The transverse-field Ising model on a polyhedron of 16 triangles and 6 quadrilaterals, at Γ = 1

With Pauli matrices on 16 sites, H = C − Γ Σ Xᵢ and C = Σ J ZᵢZⱼ over 36 bonds:
J = 2 on 1–12, 2–7, 3–6, 4–13, 6–15, 7–10, 11–12, 13–14
J = 1 on 1–8, 2–8, 3–5, 4–5, 6–7, 9–10, 9–11, 12–13, 14–16, 15–16
J = −1 on 1–2, 1–4, 2–3, 3–4, 5–6, 5–13, 5–16, 6–16, 7–8, 7–9, 8–9, 8–12, 9–12, 10–11, 10–15, 11–14, 13–16, 14–15
Bound the lowest energy E₀.

Bounds are rounded outwards (lower ones down, upper ones up), and the values g(b) are rounded down before they are summed. Errors come from the printed bounds.

C is least, −40, in 2 configurations, such as {1,2,3,4,10,11,14,15} down, which frustrates 6–7, 12–13. So −40 − 16×1 = −56 ≤ E₀ ≤ −40. Give each site half of its bonds' energy, of size at most ½Σ|J|. Xᵢ anticommutes with that, so E₀ ≥ −12×√(1² + 2.5²) − 4×√(1² + 3.5²) ≥ −46.872. That ignores frustration. Sharing out only 0.8C, and bounding the rest by C's minimum, E₀ ≥ −0.2×40 − 12×√(1² + 2²) − 4×√(1² + 2.8²) ≥ −46.726.

No off-diagonal element is positive, so E₀ ≥ min Hψ/ψ over configurations, for any ψ > 0 (Barta). Take ψ = r^(C/2) with r = 0.714. If flipping site i raises C by 2bᵢ, then Hψ/ψ = Σ g(bᵢ) with g(b) = −b/2 − 0.714ᵇ, which is at least −3.595 at b = 7, −2.686 at 5, −1.864 at 3, −1.214 at 1, −0.901 at −1, −1.248 at −3, −2.89 at −5, −7.071 at −7. The worst configuration at 9 of the 30 values of C:
C | configurations | down spins of the worst | Hψ/ψ
−40 | 2 | {1,2,3,4,10,11,14,15} | 16g(5) ≥ −42.976
−36 | 2 | {3,4,7,8,9,12,14,15} | 4g(7) + 4g(5) + 8g(3) ≥ −40.036
−30 | 48 | {1,2,3,4,6,10,11,14,15} | g(7) + 10g(5) + 2g(3) + 2g(1) + g(−5) ≥ −39.501
−16 | 696 | {1,2,3,4,6,7,10,11,14,15} | 6g(5) + 4g(3) + 4g(1) + 2g(−7) ≥ −42.57
−14 | 1528 | {1,2,3,4,6,7,10,11,14} | 5g(5) + 4g(3) + 3g(1) + 2g(−1) + g(−3) + g(−7) ≥ −34.649
−4 | 5482 | {1,2,3,4,6,10…14} | g(7) + g(5) + 3g(3) + 5g(1) + 4g(−1) + 2g(−7) ≥ −35.689
6 | 5320 | {4,5,8,9,12,13,14} | g(5) + 4g(3) + 2g(1) + 3g(−1) + 2g(−3) + 3g(−5) + g(−7) ≥ −33.51
8 | 4520 | {1,2,3,4,6,7,10…15} | 12g(1) + 4g(−7) ≥ −42.852
24 | 8 | {2,4,5,7,8,10,13,14} | 4g(−1) + 8g(−3) + 4g(−5) ≥ −25.148
The other 21 values of C give at least −39.517, so Barta's bound is E₀ ≥ −42.976.

The eigenvector certifies −41.60722 ≤ E₀ ≤ −41.60721. It has mean X ≈ 0.20, and weight ≈ 0.85 on the 2 minima of C. Optimized Barta and Rayleigh bounds, with sizes counted after symmetry, and errors from that upper end relative to the 1.60721 that it gains below −40:
  log ψ ∝ C (1 parameter, 0.1 s): −42.964 (84%) and −40.773 (52%)
  a weight per bond (7 parameters, 0.3 s): −41.983 (23%) and −41.386 (14%)
  + ZᵢZⱼ at distance 2 (15 parameters, 0.2 s): −41.702 (5.9%) and −41.568 (2.4%)
  + all ZᵢZⱼ (23 parameters, 0.3 s): −41.680 (4.5%) and −41.583 (1.5%)
  + any function of each bᵢ (34 parameters, 2 s): −41.6120 (0.30%) and −41.6050 (0.14%)
Minimizing ⟨H⟩ subject only to ⟨O†O⟩ ≥ 0 needs no enumeration. It gives −41.872 (16%; 72 moments) with O spanned by 1 and single Paulis, −41.872 (16%; 215 moments, 0.2 s) with bond ZZ too and −41.6105 (0.20%; 1838 moments, 8 s) with all bond strings.

The two simple lower bounds at other fields, each retuned, with wC shared out among the sites and the rest bounded by C's minimum:
Γ | w | anticommutation ≥ | r | Barta ≥ | E₀ ≤
0.25 | 0.2 | −41.69 | 0.58 | −40.27 | −40.10
3 | 1 | −65.31 | 0.8469 | −60.92 | −55.52
10 | 1 | −166.08 | 0.9495 | −163.52 | −161.60